Temple's bound with a proved gap for a 13-site piece of the square lattice in the Hubbard model

The sites, with one orbital each, lie on a square grid:

 1   2
 3   4   5   6   7
         8   9  10  11
                12  13

The 16 nearest-neighbour bonds are 1–2, 3–4–5–6–7, 8–9–10–11, 12–13, 1–3, 2–4, 5–8, 6–9, 7–10, 10–12 and 11–13. The Hamiltonian is H = −Σ tᵢⱼhᵢⱼ + U Σ nᵢ↑nᵢ↓, where hᵢⱼ = Σσ (c†ᵢσ cⱼσ + h.c.) hops along a bond. The hopping tᵢⱼ is 1.5 on 2–4 and 3–4, and 1 on the other bonds, with U = 3.

With four electrons and total spin 0, this finite lattice model has 2,366 multiplets, with energies E₀ ≤ E₁ ≤ …. We bound E₀ from both sides, using only products of the Hamiltonian with vectors.

Bounds are rounded outwards: lower ones (including Temple's ρ) down, and upper ones (the mean energies) up. Differences and percentages come from the printed numbers.

Temple's inequality says that a state with mean energy m and variance σ² gives E₀ ≥ m − σ²/(ρ − m), provided that m < ρ ≤ E₁. It follows from ⟨(H − E₀)(H − ρ)⟩ ≥ 0. A Ritz value for E₁ is an upper bound, so it can't serve as ρ. But the repulsion is positive, so no level Eⱼ falls as U grows, and at U = 0 all are known. The one-electron levels are ±2.8272, ±2.5228, ±1.7906, ±0.8510, ±0.4600 and 0 (three times). Listing their occupations from the lowest up, the free singlets begin:

level | occupations | energy
E₀ | 22 | −10.7000
E₁ | 211 | −9.9678
E₂ | 121 | −9.6634
E₃ | 202 | −9.2356
E₄ | 2101 | −9.0282
E₅ | 112 | −8.9312

The free E₁ gives ρ = −9.968, but at U = 3 the best trial state has m = −9.876830, which is above it. So start from E₂ ≥ −9.664 and raise U in steps, with the start and the steps planned from the numerical low spectrum up to the final U. Eⱼ ≥ x means that at most j levels lie below x, so finding i of them in a window under x leaves at most j − i below the window, there and at all larger U. Residuals verify each value to 10⁻⁴ (0.01 s in all, without the planning).

U | known | eigenvalues found below that | conclusion
0.9 | E₂ ≥ −9.664 | −9.6714 | E₁ ≥ −9.672

So ρ = −9.672 is valid at U = 3. The trial states are Lanczos vectors grown from the free ground singlet, which has Σ⟨nᵢ↑nᵢ↓⟩ = 0.0134 + 2×0.0440 + 0.1317 + 0.0157 + 0.0208 + 0.0126 + 0.0046 + 0.0329 + 0.0677 + 2×0.0065 + 0.0024 = 0.4028, and so m ≈ −10.7000 + 3×0.4028. The tridiagonal matrix begins with −9.49, −0.95, −0.06, 5.29, −0.25 on its diagonal and 1.68, 3.21, 5.77, 6.00 beside it. Lehmann's bound is Temple's for the vector of the same Krylov space that makes it highest. Widths are shares of the 0.386 that m gains in all.

Lanczos steps | m ≥ E₀ | σ² | ρ − m | Temple | width | Lehmann | width
0 | −9.491 | 2.81 | −0.181 | no bound | – | no bound | –
1 | −9.8082 | 0.3556 | 0.1362 | −12.42 | 677% | −12.20 | 620%
2 | −9.849 | 0.155 | 0.177 | −10.73 | 228% | −10.46 | 158%
3 | −9.862 | 0.0432 | 0.190 | −10.09 | 59% | −10.03 | 44%
4 | −9.869 | 0.0307 | 0.197 | −10.03 | 42% | −9.946 | 20%
6 | −9.874 | 0.00669 | 0.202 | −9.908 | 8.8% | −9.890 | 4.1%
8 | −9.8759 | 0.00237 | 0.2039 | −9.888 | 3.1% | −9.8806 | 1.2%
10 | −9.87659 | 0.000965 | 0.20459 | −9.8814 | 1.2% | −9.8782 | 0.42%
12 | −9.87679 | 0.000187 | 0.20479 | −9.87771 | 0.24% | −9.87724 | 0.12%
15 | −9.876830 | 0.0000165 | 0.204830 | −9.876911 | 0.021% | −9.876871 | 0.011%

Taking E₀ ≈ −9.876830, after three steps the upper bound is off by 0.015 and Temple's by 0.21. The inequality allows the admixed states to sit at ρ, 0.205 above E₀, while their typical excitation energy σ²/(m − E₀) is 0.0432/0.015 ≈ 2.9. The numerical E₁ ≈ −9.255 in place of ρ would narrow Temple's last bracket by a factor of 3.04. Temple's last bound is −9.876911, and Lehmann's best gives −9.876871 ≤ E₀ ≤ −9.876830. This singlet is nondegenerate, with the next at least 0.204830 higher.